Weighted clusters for the spin-1/2 XXZ model on the J₁–J₂ square lattice, J = (1, 0.4), Δ = 2

Spins 1/2 sit on the infinite J₁–J₂ square lattice. Its 2D cell has one site (A), and A(1,0) is A shifted by (1,0) cells. Each cell's four bonds form two symmetry classes:
class 1, J₁ = 1: A–A(1,0), A–A(0,1) (first neighbours, making a connected net)
class 2, J₂ = 0.4: A–A(1,1), A–A(1,−1) (second neighbours, making separate nets)
H = Σ J (SˣᵢSˣⱼ + SʸᵢSʸⱼ + Δ SᶻᵢSᶻⱼ) counts each bond once, with Δ = 2 and ħ = 1. Bound the ground-state energy per site, e.

Bounds are rounded outwards (lower ones down, upper ones up). Unless stated otherwise, gaps and percentages come from the printed numbers.

Let t₁, t₂ be the means of ⟨SˣSˣ + SʸSʸ⟩ over each class and z₁, z₂ those of ⟨SᶻSᶻ⟩ over each class. Then e = 2t₁ + 0.8 t₂ + 4z₁ + 1.6 z₂. One bond splits by its total Sᶻ, with levels −1, 0, 0.5 in class 1; −0.4, 0, 0.2 in class 2. Term by term, e ≥ −2 × 1 − 2 × 0.4 = −2.8000.

Any state bounds e from above. These repeat a unit along the given cell vectors, perhaps with commuting or disjoint gates on top, so that interval arithmetic can evaluate them on the infinite lattice.
optimized unit | repeated by | e ≤
two unentangled spins | (1,1) (1,−1) | −0.6 + 10⁻⁶
two spins with 8 commuting gates exp(−iθSᶻSᶻ), one a bond, in local axes | (1,1) (1,−1) | −0.7207
one 14-site cluster | (4,−2) (1,3) | −0.7061
one 14-site cluster joined by two 4-site and one 3-site gate | (4,−2) (1,3) | −0.7338

For Anderson's cluster bound, spread one cell's total couplings, 2 for t₁, 0.8 for t₂, 4 for z₁ and 1.6 for z₂, over the matching terms in a cluster, to make an operator W. Averaged over its symmetry copies, ⟨W⟩ = e in the ground state, so e ≥ λ for its lowest eigenvalue λ. The weights can be tuned, and other terms added with weights that cancel over equivalent places, since neither changes that average. These are six of 50 clusters tried with tuned weights, each the best trade-off of bound and simplicity in its size range, except V, picked as a weaker contrast:
I, A with four of its eight neighbours: A, A(1,0), A(−1,0), A(0,1), A(0,−1)
II, a tetrahedron with three of its twelve neighbours: A, A(1,0), A(0,−1), A(1,−1), A(−1,−2), A(−1,−1), A(0,−2)
III, A with its eight neighbours: A, A(1,0), A(−1,0), A(0,1), A(0,−1), A(1,1), A(1,−1), A(−1,1), A(−1,−1)
IV, A with its eight neighbours and two further sites: A, A(−1,0), A(1,0), A(0,1), A(0,−1), A(−1,1), A(−1,−1), A(1,1), A(1,−1), A(0,2), A(0,−2)
V, a class-2 square with eight of its 17 neighbours: A, A(1,1), A(2,0), A(1,−1), A(0,1), A(0,−1), A(2,1), A(2,−1), A(−1,0), A(3,0), A(1,2), A(1,−2)
VI, A with its eight neighbours and four further sites: A, A(1,0), A(−1,0), A(0,1), A(0,−1), A(1,1), A(1,−1), A(−1,1), A(−1,−1), A(2,0), A(−2,0), A(0,2), A(0,−2)

The table has certified lower bounds on e, with the number of free weights in brackets. The gap is from a row's best bound to the best trial state's energy, relative to that energy's magnitude, 0.7338.
cluster | sites | bonds by class | equal weights | tuned weights | added pair terms | added four-site terms | gap | seconds
I | 5 | 4+4 | −0.9341 | none free | none free | none free | 27% | <0.1
II | 7 | 8+6 | −0.9362 | −0.7791 (6) | none free | −0.7755 (15) | 5.7% | 0.3
III | 9 | 12+8 | −0.8614 | −0.7746 (4) | −0.7740 (6) | −0.7691 (38) | 4.8% | 1
IV | 11 | 14+12 | −0.8418 | −0.7601 (12) | −0.7541 (24) | not run | 2.8% | 2
V | 12 | 12+12 | −0.8979 | −0.8906 (4) | −0.8560 (10) | not run | 17% | 1
VI | 13 | 16+16 | −0.7845 | −0.7538 (8) | −0.7499 (16) | not run | 2.2% | 4
On VI, tuned weights close 61% of the gap from −0.7845 and added pair terms 7.7%. The 11 sites of IV beat the 12 of V by 0.1019.

Number the sites of IV from 1 to 11. Each row's terms share its weight evenly.
for | terms | equal weight | mean in a ground state of that W | tuned weight
t₁ | 1–2, 1–3 | 2/7 | −0.117 | 0.477
t₁ | 1–4, 1–5 | 2/7 | −0.217 | 0.665
t₁ | 2–6, 2–7, 3–8, 3–9 | 4/7 | −0.262 | 0.102
t₁ | 4–6, 4–8, 5–7, 5–9 | 4/7 | −0.167 | 0.523
t₁ | 4–10, 5–11 | 2/7 | −0.122 | 0.233
t₂ | 1–6, 1–7, 1–8, 1–9 | 4/15 | 0.031 | 0.37
t₂ | 2–4, 2–5, 3–4, 3–5 | 4/15 | 0.052 | 0.326
t₂ | 6–10, 7–11, 8–10, 9–11 | 4/15 | −0.117 | 0.104
z₁ | 1–2, 1–3 | 4/7 | −0.078 | 0.833
z₁ | 1–4, 1–5 | 4/7 | −0.146 | 1.512
z₁ | 2–6, 2–7, 3–8, 3–9 | 8/7 | −0.171 | 0.14
z₁ | 4–6, 4–8, 5–7, 5–9 | 8/7 | −0.097 | 0.988
z₁ | 4–10, 5–11 | 4/7 | −0.069 | 0.527
z₂ | 1–6, 1–7, 1–8, 1–9 | 8/15 | 0.043 | 0.466
z₂ | 2–4, 2–5, 3–4, 3–5 | 8/15 | 0.054 | 0.727
z₂ | 6–10, 7–11, 8–10, 9–11 | 8/15 | −0.065 | 0.407
Equal weights let z₁ be −0.171 on 2–6 but −0.069 on the equivalent 4–10. Tuning gives these two terms the weights 0.035 and 0.26, and both means become −0.167 in a mixture of the tuned W's lowest states. For total Sᶻ = 1/2, 3/2, 5/2, 7/2, 9/2, W's lowest levels are −0.7601, −0.7600, −0.7520, −0.6377, −0.1203, and no other sector goes below the least of them. With these rounded weights, interval Cholesky factorization proves W ≥ −0.7601, so e ≥ −0.7601.

That optimum still tells apart operators that the lattice makes equivalent. Added terms equalize the sets (a), (b) and (c) in turn, each the best of up to four tried, using ten of the twelve further free weights.
set | added terms | mean just before its turn | weight
(a) | SˣSˣ + SʸSʸ on 1–10, 1–11 | 0.030 | 0.001
(a) | SˣSˣ + SʸSʸ on 2–3 | 0.057 | 0.026
(a) | SˣSˣ + SʸSʸ on 4–5 | 0.033 | −0.13
(a) | SˣSˣ + SʸSʸ on 6–7, 8–9 | 0.036 | −0.003
(a) | SˣSˣ + SʸSʸ on 6–8, 7–9 | 0.076 | 0.106
(b) | Sᶻ₁Sᶻ₁₀, Sᶻ₁Sᶻ₁₁ | 0.143 | 0.045
(b) | Sᶻ₂Sᶻ₃ | 0.154 | 0.031
(b) | Sᶻ₄Sᶻ₅ | 0.133 | −0.205
(b) | Sᶻ₆Sᶻ₇, Sᶻ₈Sᶻ₉ | 0.150 | 0.02
(b) | Sᶻ₆Sᶻ₈, Sᶻ₇Sᶻ₉ | 0.169 | 0.109
(c) | SˣSˣ + SʸSʸ on 2–8, 2–9, 3–6, 3–7 | 0.011 | 0.054
(c) | SˣSˣ + SʸSʸ on 2–10, 2–11, 3–10, 3–11 | −0.008 | 0.011
(c) | SˣSˣ + SʸSʸ on 4–7, 4–9, 5–6, 5–8 | −0.012 | −0.065
The 16 earlier weights are now 0.292, 0.6, 0.066, 0.724, 0.318, 0.324, 0.338, 0.138, 0.621, 1.222, 0.13, 1.368, 0.659, 0.574, 0.528, 0.498. With this rounding, W ≥ −0.7547, so e ≥ −0.7547, a gain of 0.0054. With unrounded weights, the three steps bring 44%, 42% and 14% of the gain. The table's −0.7541 comes from a separate certificate, with all 24 free weights tuned to seven decimals.

The best lower bound is the table's entry for VI with added pair terms, whose certificate isn't printed. So −0.7499 ≤ e ≤ −0.7338, which is 0.1338 to 0.1499 below the unentangled state's −0.6. Diagonalizing 14 sites with periods (4,−2) (1,3) gives an uncertified −0.7469.
uncertified mean | optimum of cluster VI | best trial state | difference × coefficient in e
t₁ | −0.1558 | −0.1299 | 0.0518
t₂ | 0.0421 | 0.0321 | −0.0080
z₁ | −0.1766 | −0.1961 | −0.0780
z₂ | 0.1466 | 0.1777 | 0.0498
The last column adds up to 0.0156, which differs from cluster VI's gap of 0.0161 owing to rounding.

Retuning cluster IV, without added terms, at other values of Δ gives these bounds, beside its uncertified means:
Δ | e ≥ | t₁ | t₂ | z₁ | z₂
0.5 | −0.4659 | −0.25 | 0.13 | −0.09 | 0.02
1 | −0.5517 | −0.22 | 0.09 | −0.11 | 0.05
1.5 | −0.6501 | −0.19 | 0.06 | −0.14 | 0.09
2.5 | −0.8809 | −0.14 | 0.03 | −0.19 | 0.17
3 | −1.0100 | −0.12 | 0.02 | −0.21 | 0.19
4 | −1.2833 | −0.09 | 0.01 | −0.23 | 0.22
Used as a trial state at another Δ, the original ground state has energy e + (2z₁ + 0.8 z₂)(Δ − 2), which can't be below that row's bound. Since e ≤ −0.7338, Δ = 4 gives 2z₁ + 0.8 z₂ ≥ (−1.2833 + 0.7338)/2 ≥ −0.275 and Δ = 1 gives 2z₁ + 0.8 z₂ ≤ (−0.5517 + 0.7338)/(−1) ≤ −0.182.